O(3) quantum rotors on the simple orthorhombic lattice

Each site of the infinite simple orthorhombic lattice has a unit vector n with 3 components, whose squared angular momentum L² has levels l(l + 1). A site has 2 a-axis bonds, 2 b-axis bonds and 2 c-axis bonds.
H = ½ Σ L_i² − 0.1 Σ_a-axis n_i·n_j − 0.2 Σ_b-axis n_i·n_j − 0.2 Σ_c-axis n_i·n_j.
Bound the ground-state energy per site, e.

Bounds are rounded outwards (lower ones down, upper ones up). Gaps come from the printed bounds.

Write the coupling as −½n·γn, where the matrix γ has 0.1 on a-axis bonds, 0.2 on b-axis bonds and 0.2 on c-axis bonds. Then −1 ≤ γ ≤ 1, and dropping L² gives e ≥ −1/2. Next give each bond the share |γ_ij| of its ends' kinetic energy. Its ground state is rotation invariant, and there it is |γ_ij| times the pendulum L² − cos θ, with cos θ = n_i·n_j, which is tridiagonal on the zonal harmonics C_l, since cos θ C_l = ((l + 1)C_(l+1) + l C_(l−1))/(2l + 1). Its off-diagonal entries are negative, so putting any positive numbers in place of the C_l bounds it by the least ratio of a row's value to its C_l. Successive ratios C_l/C_(l−1) = 0.158, 0.072, 1, 1, … give at least −0.158. The shares add up to ½ per site, so e ≥ −0.0790.

Completing a square gives L_i² ≥ div F_i − F_i² for any tangent field F_i. For a matrix B = b(γ), let F_i be the part of (Bn)_i tangent to the sphere, and s = n_i·(Bn)_i. Then L_i² ≥ 2(B_ii − s) + s² − (Bn)_i², and s² − 2s ≥ −1. What is left of H is a quadratic form in unit vectors, which its extreme eigenvalue bounds, so
e ≥ tr b − 1/2 − ½ max(b² + γ),
with the trace taken per site and the maximum over −1 ≤ γ ≤ 1. Closed walks, with steps u = 0.1, v = 0.2 and w = 0.2, give tr γ² = 2u² + 2v² + 2w² = 0.18 and tr γ⁴ = 6u⁴ + 24u²v² + 24u²w² + 6v⁴ + 24v²w² + 6w⁴ = 0.0774, while tr γ = tr γ³ = 0.
b = 1.16 − 0.431γ has tr b = 1.16 and b² + γ = 1.3456 + 0.00008γ + 0.185761γ² ≤ 1.5315, so e ≥ −0.1058.
b = 1.124 − 0.465γ − 0.142γ² has tr b = 1.09844 and b² + γ = 1.263376 − 0.04532γ − 0.102991γ² + 0.13206γ³ + 0.020164γ⁴ ≤ 1.2675, so e ≥ −0.0354.
b = 1.1 − 0.455γ − 0.128γ² − 0.059γ³ has tr b = 1.07696 and b² + γ = 1.21 − 0.001γ − 0.074575γ² − 0.01332γ³ + 0.070074γ⁴ + 0.015104γ⁵ + 0.003481γ⁶ ≤ 1.2101, so e ≥ −0.0281.
The spherical model's b = √(1.149 − γ) has tr b ≥ 1.05112 by Gauss quadrature, so e ≥ −0.0234.

From above, independent rotors with |ψ|² = exp(κ cos θ) have ⟨cos θ⟩ = m(κ) = coth κ − 1/κ and energy ¼κm − ½m². No κ that was tried goes below 0. Let h = γn. The Jastrow state |ψ|² = exp(½β Σ n·h) has, by parts, the energy (¼β − ½)⟨n·h⟩. Take β = 0.94. Given the neighbours, n·h has the mean |h|m(β|h|). As m(x)/x falls, |h| ≤ 1, and ⟨h²⟩ ≥ 0.18 by Griffiths' inequality, ⟨n·h⟩ ≥ 0.18m(0.94) ≥ 0.05333, and e ≤ −0.0141.

The table collects the lower bounds, by the degree of b. Gaps to −0.0141 are relative to the best trial state's |e|, 0.0141.
method | e ≥ | gap | seconds
single bonds | −0.0790 | 460% | –
degree 1 | −0.1058 | 650% | 0.005
degree 2 | −0.0354 | 151% | 0.007
degree 3 | −0.0281 | 99% | 0.006
degree 5 | −0.0240 | 70% | 0.01
degree 8 | −0.0235 | 67% | 0.04
square root | −0.0234 | 66% | 0.1
So −0.0234 ≤ e ≤ −0.0141. Second-order perturbation theory gives −(0.01 + 0.04 + 0.04)/6 ≈ −0.0150, which isn't excluded. Spin waves give −1/2 + 0.973 ≈ 0.47, above a trial state.
The structure factor S(k) averages to n² = 1 over the zone. For k ≠ 0, reflection positivity caps each component's susceptibility at 1/ε, with ε = (1 − γ(k)), and its double commutator with H is 2/3. So S(k) ≤ ½√(6/ε), whose average is at most ½√6 × 1.13. That is 1.39, which doesn't prove long-range order.

With the coupling scaled, and the better lower bound's gap relative to the size of the upper bound:
factor | e ≥ (bonds) | e ≥ (square root) | e ≤ | state | gap
1/8 | −0.001309 | −0.000353 | −0.000234 | Jastrow | 51%
1/4 | −0.00521 | −0.00141 | −0.00093 | Jastrow | 52%
1/2 | −0.02056 | −0.00568 | −0.00368 | Jastrow | 54%
2 | −0.280 | −0.125 | −0.049 | Jastrow | 155%
4 | −0.855 | −0.555 | −0.401 | product | 38%
16 | −5.433 | −4.610 | −4.383 | product | 5.2%